Three strictly correlated dipoles in a row of two model atoms

On a continuous line, the density ρ is a sum of normalized peaks, with weights 0.75 for exp(−|x|) and 2.25 for exp(−1.5|x − 3|). Pairs at distance d repel with w = 1/d³. V is the least mean repulsion of any plan, a joint distribution of the three positions with density ρ.

Bounds on the repulsion are rounded outwards (lower ones down, upper ones up), but the terms of a sum to the nearest. Gaps come from the printed numbers.

Let N(x) be the mean number to the left of x. For falling, convex w, Seidl's plan is optimal (Colombo, De Pascale and Di Marino): draw t uniformly from (0, 1), and put the dipoles where N(x) = t, t + 1 and t + 2. It keeps the count in every interval as steady as whole numbers allow. Here the dipoles' territories meet at x = 2.11 and 3.09.

To bound its energy, cut t into K equal slices. Since w is convex, a pair's mean repulsion in a slice is at least w at its mean distance (Jensen), and at most the chord of w there, drawn across all distances that the positions' ranges allow (w at the least, if they are unbounded). For K = 5, with the chords from unrounded positions:
t | ranges of the positions | mean positions | repulsion ≥ | ≤
0 to 0.2 | −∞ to −0.65, 2.11 to 2.44, 3.09 to 3.24 | −1.645, 2.284, 3.162 | 0.016 + 0.009 + 1.477 ≥ 1.50 | 2.29
0.2 to 0.4 | −0.65 to 0.03, 2.44 to 2.66, 3.24 to 3.43 | −0.2711, 2.5543, 3.3315 | 0.044 + 0.021 + 2.130 ≥ 2.19 | 3.27
0.4 to 0.6 | 0.03 to 0.70, 2.66 to 2.83, 3.43 to 3.70 | 0.341, 2.749, 3.560 | 0.072 + 0.030 + 1.875 ≥ 1.97 | 2.96
0.6 to 0.8 | 0.70 to 1.56, 2.83 to 2.97, 3.70 to 4.17 | 1.139, 2.900, 3.911 | 0.183 + 0.047 + 0.968 ≥ 1.19 | 1.90
0.8 to 1 | 1.56 to 2.11, 2.97 to 3.09, 4.17 to ∞ | 1.860, 3.027, 4.847 | 0.629 + 0.038 + 0.166 ≥ 0.83 | 1.90

Averaging over the slices, with the last upper bound standing for V in gap/V:
K | V ≥ | V ≤ | gap/V | time
1 | 0.93 | no bound | – | <0.01 s
2 | 1.29 | 13.60 | 772% | 0.01 s
5 | 1.536 | 2.464 | 58% | 0.02 s
20 | 1.590 | 1.642 | 3.3% | 0.05 s
100 | 1.59371 | 1.59587 | 0.14% | 0.3 s
500 | 1.593868 | 1.593965 | 0.0061% | 1 s

The dual certificate is the Kantorovich potential u, whose slope at x is the leftward force from the other dipoles when one is at x. With u(−∞) = 0, uncertified and from unrounded positions:
x | ρ | N(x) | the others | u′ | u
−3 | 0.019 | 0.019 | 2.1, 3.1 | 0.01 | 0.01
−2 | 0.052 | 0.051 | 2.2, 3.1 | 0.01 | 0.02
−1 | 0.14 | 0.141 | 2.4, 3.2 | 0.03 | 0.04
0 | 0.39 | 0.387 | 2.6, 3.4 | 0.08 | 0.10
1 | 0.22 | 0.668 | 2.9, 3.8 | 0.29 | 0.25
2 | 0.43 | 0.950 | 3.1, 5.1 | 2.43 | 1.18
3 | 1.7 | 1.856 | 1.7, 4.4 | −0.42 | 6.55
4 | 0.38 | 2.742 | 1.3, 2.9 | −2.34 | 1.04
5 | 0.087 | 2.941 | 2.0, 3.1 | −0.24 | 0.18
6 | 0.020 | 2.987 | 2.1, 3.1 | −0.05 | 0.06

Moving the peaks, with their shapes fixed (K = 200):
centres | V ≥ | V ≤
0, 1.5 | 2.34725 | 2.34795
0, 2.25 | 1.83374 | 1.83435
0, 4.5 | 1.42330 | 1.42385
0, 6 | 1.38101 | 1.38155